A one-dimensional mixture of one Bose gas and one Fermi gas with contact repulsion

Spinless particles fill an infinite line, with ħ = 1, total density 1 and pair potentials λc δ(x − x′). We bound the ground-state energy per particle, E, at λ = 0.02, 0.2, 0.5 and 5.

Species | Density | Mass | c with A | c with B
A (boson) | 0.3 | 1 | 4 | 4
B (fermion) | 0.7 | 1 | 4 | –

Bounds on E and e(γ) are rounded outwards (lower ones down, upper ones up). Gaps come from the printed numbers.

A Lieb–Liniger gas of density n, inverse mass μ and coupling g has the energy density μn³e(γ)/2, with γ = g/(μn). Here e rises from γ at weak coupling to π²/3, and is enclosed from its integral equation, at the unrounded γ. The lowest state of any symmetry is bosonic, so this is a lower bound for any set of species that share μ and g. Split H into such pieces, where the μ's of those that hold a species add to at most its 1/mass, and the g's of those that hold a pair to at most its λc. The pieces' energies add to a lower bound. Like fermions never meet, so their coupling counts as ∞.

λ | Piece | n | μ | g | γ | e(γ) ≥ | Energy
0.02 | AB | 1 | 0.013 | 0.08 | 6.15 | 1.9391 | 0.01260
0.02 | B | 0.7 | 0.987 | ∞ | ∞ | 3.2898 | 0.55687
So E ≥ 0.5694.
0.2 | AB | 1 | 0.13 | 0.8 | 6.15 | 1.939 | 0.1260
0.2 | B | 0.7 | 0.87 | ∞ | ∞ | 3.289 | 0.4907
So E ≥ 0.616.
0.5 | AB | 1 | 0.33 | 2 | 6.06 | 1.926 | 0.3178
0.5 | B | 0.7 | 0.67 | ∞ | ∞ | 3.289 | 0.3779
So E ≥ 0.695.
5 | AB | 1 | 1 | 20 | 20.0 | 2.724 | 1.3620
So E ≥ 1.362.

From above, a group of species shares one Lieb–Liniger wavefunction, with μ averaged over its particles and g over its pairs. Groups that overlap are independent, and add the mean field λc n n′ for each two of their species. Separate domains divide the line; n is then the density inside one, and its energy is weighted by its share.

λ | Group | Domain (share) | n | μ | g | γ | e(γ) ≤ | Energy
0.02 | A | 1 (1) | 0.3 | 1 | 0.08 | 0.267 | 0.21282 | 0.00287
0.02 | B | 1 (1) | 0.7 | 1 | ∞ | ∞ | 3.2899 | 0.56422
Mean field adds 0.01680, so E ≤ 0.5839.
0.2 | A | 1 (1) | 0.3 | 1 | 0.8 | 2.67 | 1.261 | 0.0170
0.2 | B | 1 (1) | 0.7 | 1 | ∞ | ∞ | 3.290 | 0.5642
Mean field adds 0.1680, so E ≤ 0.750.
0.5 | A | 1 (1) | 0.3 | 1 | 2 | 6.67 | 2.004 | 0.0271
0.5 | B | 1 (1) | 0.7 | 1 | ∞ | ∞ | 3.290 | 0.5642
Mean field adds 0.4200, so E ≤ 1.012.
5 | A | 1 (0.28) | 15/14 | 1 | 20 | 18.7 | 2.691 | 0.4634
5 | B | 2 (0.72) | 35/36 | 1 | ∞ | ∞ | 3.290 | 1.0884
So E ≤ 1.552.

Method | λ = 0.02 | λ = 0.2 | λ = 0.5 | λ = 5
E ≥, pieces of one species (0.02 s per λ) | 0.5670 | 0.581 | 0.591 | 0.606
E ≥, pieces of up to two species (0.03 s) | 0.5694 | 0.616 | 0.695 | 1.362
E ≤, all independent | 0.5839 | 0.750 | 1.012 | 4.807
E ≤, one group | 1.6450 | 1.645 | 1.645 | 1.645
E ≤, all apart | 0.6938 | 0.960 | 1.145 | 1.552
E ≤, best grouping | 0.5839 | 0.750 | 1.012 | 1.552
best gap/upper bound | 2.5% | 18% | 31% | 12%